Γ₈⊗(e + t₂) Jahn–Teller model with anharmonicity: lowest level of a sector

An electronic quartet is coupled to five degenerate vibrations aᵢ through Hermitian 4×4 matrices with ΓᵢΓₖ + ΓₖΓᵢ = 2δᵢₖ. Their number of quanta, N = Σaᵢ†aᵢ, has no cut-off, and in units of one quantum
H = N + 0.05N(N − 1) + 0.4ΣᵢΓᵢ(aᵢ + aᵢ†).
Enclose the lowest energy E among the states that H connects to a state with no quanta.

Bounds are rounded outwards (lower ones down, upper ones up). Gaps, misses and percentage errors come from the printed numbers.

With A = ΣΓᵢaᵢ, anticommutation gives AA† + A†A = 2N + 5. So repeated A† generates a chain from N = 0, along which A†A takes the values 0, 5, 2, 7, 4, …. In this chain d(n) = ⟨n|H|n⟩ and β(n) = ⟨n−1|H|n⟩², counting sites from 0.
d(2j) = 2j + 0.05(2j)(2j−1) = 0.2j² + 1.9j, β(2j) = 0.16(2j).
d(2j+1) = (2j+1) + 0.05(2j+1)(2j) = 0.2j² + 2.1j + 1, β(2j+1) = 0.16(2j+5).
Thus d = 0, 1, 2.1, 3.3, 4.6, 6, 7.5, 9.1, … and β = 0, 0.8, 0.32, 1.12, 0.64, 1.44, 0.96, 1.76, ….

For any weight q > 0, a link can lower the energy by at most qψ(n)² + (β/q)ψ(n−1)², by a completed square. So H ≥ diag R, with R(n) = d(n) − q(n) − β(n+1)/q(n+1) and q(0) = 0. The weights q(2j) = 2j and q(2j+1) = 0.25(2j+5) give
R(2j) = 0.2j² + 1.9j − 2j − 0.64 = 0.2j² − 0.1j − 0.64,
R(2j+1) = 0.2j² + 2.1j + 1 − 0.25(2j+5) − 0.16 = 0.2j² + 1.6j − 0.41.
So R = −0.64, −0.41, −0.54, 1.39, −0.04, … and E ≥ R(0) = −0.64.

Now keep sites 0 to 3 exact. For the tail, q(2j) = 2j and q(2j+1) = 0.5(2j+5) give
R(2j) = 0.2j² + 1.9j − 2j − 0.32 = 0.2j² − 0.1j − 0.32,
R(2j+1) = 0.2j² + 2.1j + 1 − 0.5(2j+5) − 0.16 = 0.2j² + 1.1j − 1.66.
Beyond site 3, R(n) ≥ R(4) = 0.28 ≥ x = −0.563, so there the pivots of H − x, eliminated inwards by p(n) = d(n) − x − β(n+1)/p(n+1), are at least q(n). From q(4) = 4, rounding down:
p(3): 3.863 − 0.64/4 → 3.703
p(2): 2.663 − 1.12/3.703 → 2.36
p(1): 1.563 − 0.32/2.36 → 1.427
p(0): 0.563 − 0.8/1.427 → 0.002
All are positive, so E ≥ −0.563. The state ψ = (20, −13, 3, −1) has Σψ² = 579 and Σdψ² = 169 + 18.9 + 3.3 = 191.2, and the links subtract 2(260√0.8 + 39√0.32 + 3√1.12) ≥ 515.57, so ⟨H⟩ ≤ (191.2 − 515.57)/579 ≤ −0.56.

The coupling lowers the level by S = d(0) − E ≈ 0.561. Each row is a separate certificate, whose pivots keep more digits than the worked ones.
last site kept | lower (pivots) | upper (chain cut there) | gap/S | time
1 | −0.569 | −0.524 | 0.080 | 3 ms
2 | −0.5615 | −0.5569 | 0.0082 | 3 ms
3 | −0.56120 | −0.56099 | 3.7e-4 | 3 ms
4 | −0.561162 | −0.561150 | 2.1e-5 | 3 ms
5 | −0.56115817 | −0.56115798 | 3.4e-7 | 3 ms
6 | −0.5611581263 | −0.5611581205 | 1.0e-8 | 4 ms

The bound −0.64 misses by 14% of S, of which 86% is ⟨R⟩ − R(0) and 14% the dropped squares. Uncertified, ⟨N⟩ ≈ 0.313.

Second-order perturbation theory about site 0 gives 0 − 0.8/1 ≈ −0.800, which is too low by 43% of S. Fourth order adds (0.8/1²)(0.8/1 − 0.32/2.1) ≈ 0.518, and the sum, −0.282, is too high by 50% of S.

With the couplings scaled by λ, new round weights, and the miss and S taken from each row's upper bound:
λ | bound from the least R | E | its miss/S
0.25 | −0.05000 | [−0.04814, −0.04813] | 3.9%
0.5 | −0.2000 | [−0.1756, −0.1755] | 14%
1.5 | −1.1250 | [−1.0317, −1.0316] | 9.1%
2 | −1.6400 | [−1.5509, −1.5508] | 5.8%
3 | −2.940 | [−2.702, −2.701] | 8.8%